Ising dimerized zigzag chain, with J₁, J₂, J₃, J₄, J₅ and h

Each cell of an infinite dimerized zigzag chain has spins a and b, each ±1. A prime marks a spin of the previous cell, and a double prime one of the cell before that. The energy is the sum over cells of w = J₁ab + J₂ab′ + J₃(aa′ + bb′) + J₄ab″ + J₅(aa″ + bb″) − h(a + b). Bound the least energy per cell, E₀, over all sequences, for (J₁, J₂, J₃, J₄, J₅, h) = (8, 3, −1, −8, 7, 14), (4, 2, 1, 2, 2, 10) and (2, 2, −1, 2, 2, 6).

Write a cell (a, b) as U = ++, X = +−, Y = −+ or D = −−. A sequence is a walk v → v′ on 16 states, the last two cells, and w(x) is the cost of appending x. For any function u, u(v′) − u(v) telescopes, so E₀ ≥ min [w + u(v′) − u(v)] over all steps. Any cycle's mean cost is an upper bound, and the best u reaches the minimum mean cycle.

For (8, 3, −1, −8, 7, 14), no step is cheaper than appending Y to XY, so E₀ ≥ −8 − 3 − 2 − 8 − 14 = −35. Howard's policy iteration chooses one step p from each state, at first the cheapest. It keeps the best cycle, reroutes the states that miss it, and solves u(v) = w − (cycle mean) + u(v′) along p. The next round takes the steps of least w + u(v′). The table gives each round's p, after rerouting, and its u.

v | w(U) | w(X) | w(Y) | w(D) | p₁ | u₁ | p₂ | u₂ | p₃ | u₃ | p₄ | u₄ | p₅ | u₅
UU | −13 | −13 | −3 | 29 | U | 0 | X | −20/3 | Y | 52 | X | 26 | X | 26
UX | −17 | −21 | 5 | 33 | X | −68 | X | −22/3 | X | 9 | X | 9 | X | 9
UY | −11 | −11 | −5 | 27 | U | −12 | X | −56/3 | Y | 25 | X | 14 | X | 14
UD | −15 | −19 | 3 | 31 | X | −54 | X | 10/3 | X | 34 | X | 25 | X | 23
XU | −11 | 17 | −33 | 27 | Y | −32 | X | 70/3 | Y | 22 | Y | 11 | Y | 11
XX | −15 | 9 | −25 | 31 | Y | −60 | Y | 0 | Y | 0 | Y | 0 | Y | 0
XY | −9 | 19 | −35 | 25 | Y | −48 | X | 34/3 | Y | −5 | Y | −5 | Y | −5
XD | −13 | 11 | −27 | 29 | Y | −38 | Y | −16 | Y | 12 | Y | 12 | Y | 12
YU | −27 | −27 | 11 | 43 | U | −14 | X | −62/3 | X | 12 | X | 12 | X | 12
YX | −31 | −35 | 19 | 47 | X | −82 | X | −64/3 | X | −5 | X | −5 | X | −5
YY | −25 | −25 | 9 | 41 | U | −26 | X | −98/3 | X | 0 | X | 0 | X | 0
YD | −29 | −33 | 17 | 45 | X | −68 | X | −32/3 | X | 20 | X | 11 | X | 9
DU | −25 | 3 | −19 | 41 | U | −12 | X | 28/3 | Y | 36 | Y | 25 | Y | 25
DX | −29 | −5 | −11 | 45 | U | −48 | X | 26/3 | U | 23 | Y | 14 | U | 12
DY | −23 | 5 | −21 | 39 | U | −24 | X | −8/3 | Y | 9 | Y | 9 | Y | 9
DD | −27 | −3 | −13 | 43 | U | −26 | X | 58/3 | U | 39 | Y | 26 | Y | 26

Gaps are relative to the full range of the energy per cell, from the minimum to the maximum mean cycle, 73.
Round 1: repeating (U) gives E₀ ≤ −13. A worst step, UU → UX, gives E₀ ≥ −13 − 68 = −81, a gap of 93%.
Round 2: repeating (YXX) gives E₀ ≤ −41/3. The worst step, XY → YY, gives E₀ ≥ −35 − 98/3 − 34/3 = −79, a gap of 89%.
Round 3: repeating (YYXX) gives E₀ ≤ −30. The worst step, UU → UX, gives E₀ ≥ −13 + 9 − 52 = −56, a gap of 36%.
Round 4: repeating (YYXX) gives E₀ ≤ −30. The worst step, DX → XU, gives E₀ ≥ −29 + 11 − 14 = −32, a gap of 2.7%.
Round 5: repeating (YYXX) gives E₀ ≤ −30. Take u = u₅. Then no excess Δ = w + u(v′) − u(v) + 30 is negative:

v | u | Δ(U) | Δ(X) | Δ(Y) | Δ(D)
UU | 26 | 17 | 0 | 15 | 56
UX | 9 | 15 | 0 | 21 | 66
UY | 14 | 17 | 0 | 11 | 52
UD | 23 | 17 | 0 | 19 | 64
XU | 11 | 34 | 45 | 0 | 69
XX | 0 | 26 | 39 | 0 | 73
XY | −5 | 38 | 49 | 0 | 69
XD | 12 | 30 | 41 | 0 | 73
YU | 12 | 17 | 0 | 43 | 84
YX | −5 | 15 | 0 | 49 | 94
YY | 0 | 17 | 0 | 39 | 80
YD | 9 | 17 | 0 | 47 | 92
DU | 25 | 6 | 17 | 0 | 69
DX | 12 | 0 | 13 | 2 | 75
DY | 9 | 10 | 21 | 0 | 69
DD | 26 | 2 | 13 | 0 | 73

Δ vanishes along YY → YX → XX → XY → YY, which repeats (XXYY), so E₀ = J₄ − J₁ − 2J₅ = −30. No other cycle ties. A cheapest fault, …(XXYY) XUYXXYY (XXYY)…, pays 15 on YX → XU. Now vary J₄ alone. As E₀ is concave, certificates at the crossings and limits (not shown) prove the whole table.

a ground state | E₀ | range
(XXYY) | J₄ − 22 | J₄ ≤ 5/4
(UYYXX) | (J₄ − 105)/5 | 5/4 ≤ J₄ ≤ 5
(UUYYXX) | (−55 − J₄)/3 | 5 ≤ J₄ ≤ 14
(UUYDX) | (−73 − 3J₄)/5 | 14 ≤ J₄ ≤ 43/2
(UUDD) | −6 − J₄ | J₄ ≥ 43/2

For (4, 2, 1, 2, 2, 10), no step is cheaper than appending U to DD, so E₀ ≥ 4 − 2 − 2 − 2 − 4 − 20 = −26.

v | w(U) | w(X) | w(Y) | w(D) | p₁ | u₁ | p₂ | u₂
UU | −6 | 0 | −8 | 14 | Y | 0 | Y | 0
UX | −12 | −2 | −6 | 20 | U | −26/3 | X | −6
UY | −8 | −2 | −6 | 16 | U | −2/3 | X | −2
UD | −14 | −4 | −4 | 22 | U | −44/3 | X | −12
XU | −14 | 0 | −8 | 22 | U | −16/3 | U | −4
XX | −20 | −2 | −6 | 28 | U | −50/3 | U | −14
XY | −16 | −2 | −6 | 24 | U | −26/3 | U | −6
XD | −22 | −4 | −4 | 30 | U | −68/3 | U | −20
YU | −10 | −4 | −4 | 18 | U | −4/3 | X | 0
YX | −16 | −6 | −2 | 24 | U | −38/3 | X | −10
YY | −12 | −6 | −2 | 20 | U | −14/3 | X | −6
YD | −18 | −8 | 0 | 26 | U | −56/3 | X | −16
DU | −18 | −4 | −4 | 26 | U | −28/3 | U | −8
DX | −24 | −6 | −2 | 32 | U | −62/3 | U | −18
DY | −20 | −6 | −2 | 28 | U | −38/3 | U | −10
DD | −26 | −8 | 0 | 34 | U | −80/3 | U | −24

Gaps are relative to the full range, 44.
Round 1: repeating (YUU) gives E₀ ≤ −26/3. A worst step, UY → YX, gives E₀ ≥ −2 − 38/3 + 2/3 = −14, a gap of 12%.
Round 2: repeating (YXXUU) gives E₀ ≤ −10. Take u = u₂. Then no excess Δ = w + u(v′) − u(v) + 10 is negative:

v | u | Δ(U) | Δ(X) | Δ(Y) | Δ(D)
UU | 0 | 4 | 4 | 0 | 12
UX | −6 | 0 | 0 | 4 | 16
UY | −2 | 4 | 0 | 0 | 12
UD | −12 | 0 | 0 | 8 | 20
XU | −4 | 0 | 8 | 4 | 24
XX | −14 | 0 | 8 | 12 | 32
XY | −6 | 0 | 4 | 4 | 24
XD | −20 | 0 | 8 | 16 | 36
YU | 0 | 0 | 0 | 4 | 16
YX | −10 | 0 | 0 | 12 | 24
YY | −6 | 4 | 0 | 8 | 20
YD | −16 | 0 | 0 | 16 | 28
DU | −8 | 0 | 8 | 12 | 32
DX | −18 | 0 | 8 | 20 | 40
DY | −10 | 0 | 4 | 12 | 32
DD | −24 | 0 | 8 | 24 | 44

Δ vanishes along YX → XU → UU → UY → YX, which repeats (UUYX), so E₀ = −h = −10. Other cycles, such as (UUYXX) and (UUYYX), have no excess either. In all, 8 steps on 6 states lie on such cycles. The largest eigenvalue of their adjacency matrix is the root 1.3247 of x³ − x − 1, whose logarithm, 0.281, is the residual entropy per cell. Now vary h ≥ 0 alone.

a ground state | E₀ | range
(UYDX) | −6 | 0 ≤ h ≤ 2
(UYYXX) | (−26 − 2h)/5 | 2 ≤ h ≤ 7
(UUYYXX) | (−10 − 2h)/3 | 7 ≤ h ≤ 10
(UUYX) | −h | 10 ≤ h ≤ 14
(U) | 14 − 2h | h ≥ 14

For (2, 2, −1, 2, 2, 6), no step is cheaper than appending U to DX, so E₀ ≥ 2 − 2 − 2 − 4 − 12 = −18.

v | w(U) | w(X) | w(Y) | w(D) | p₁ | u₁ | p₂ | u₂
UU | −4 | 2 | −6 | 8 | Y | 0 | Y | 0
UX | −6 | −4 | 0 | 10 | U | −4 | X | −6
UY | −2 | 4 | −8 | 6 | Y | −1 | Y | −2
UD | −4 | −2 | −2 | 8 | U | −6 | X | −8
XU | −12 | 2 | −6 | 16 | U | −5 | U | −4
XX | −14 | −4 | 0 | 18 | U | −12 | U | −10
XY | −10 | 4 | −8 | 14 | U | −4 | U | −2
XD | −12 | −2 | −2 | 16 | U | −14 | U | −12
YU | −8 | −2 | −2 | 12 | U | −1 | U | 0
YX | −10 | −8 | 4 | 14 | U | −8 | X | −10
YY | −6 | 0 | −4 | 10 | U | 0 | X | −2
YD | −8 | −6 | 2 | 12 | U | −10 | X | −12
DU | −16 | −2 | −2 | 20 | U | −9 | U | −8
DX | −18 | −8 | 4 | 22 | U | −16 | U | −14
DY | −14 | 0 | −4 | 18 | U | −8 | U | −6
DD | −16 | −6 | 2 | 20 | U | −18 | U | −16

Gaps are relative to the full range, 28.
Round 1: repeating (YYUU) gives E₀ ≤ −7. A worst step, UX → XX, gives E₀ ≥ −4 − 12 + 4 = −12, a gap of 18%.
Round 2: repeating (YYXXUU) gives E₀ ≤ −8. Take u = u₂. Then no excess Δ = w + u(v′) − u(v) + 8 is negative:

v | u | Δ(U) | Δ(X) | Δ(Y) | Δ(D)
UU | 0 | 4 | 4 | 0 | 8
UX | −6 | 4 | 0 | 12 | 12
UY | −2 | 8 | 4 | 0 | 4
UD | −8 | 4 | 0 | 8 | 8
XU | −4 | 0 | 8 | 4 | 20
XX | −10 | 0 | 4 | 16 | 24
XY | −2 | 0 | 4 | 0 | 12
XD | −12 | 0 | 4 | 12 | 20
YU | 0 | 0 | 0 | 4 | 12
YX | −10 | 4 | 0 | 20 | 20
YY | −2 | 4 | 0 | 4 | 8
YD | −12 | 4 | 0 | 16 | 16
DU | −8 | 0 | 8 | 12 | 28
DX | −14 | 0 | 4 | 24 | 32
DY | −6 | 0 | 4 | 8 | 20
DD | −16 | 0 | 4 | 20 | 28

Δ vanishes along XX → XU → UU → UY → YY → YX → XX, which repeats (UUYYXX), so E₀ = (2J₃ − J₁ − J₂ − J₄ − 2J₅ − 2h)/3 = −8. No other cycle ties. A cheapest fault, …(UUYYXX) X (UUYYXX)…, pays 4 on XX → XX. Now vary J₄ alone.

a ground state | E₀ | range
(U) | J₄ − 6 | J₄ ≤ −2
(UYYXX) | (J₄ − 38)/5 | −2 ≤ J₄ ≤ 1/2
(UUYYXX) | (−22 − J₄)/3 | 1/2 ≤ J₄ ≤ 5
(UUYDX) | (−30 − 3J₄)/5 | 5 ≤ J₄ ≤ 10
(X) | −2 − J₄ | J₄ ≥ 10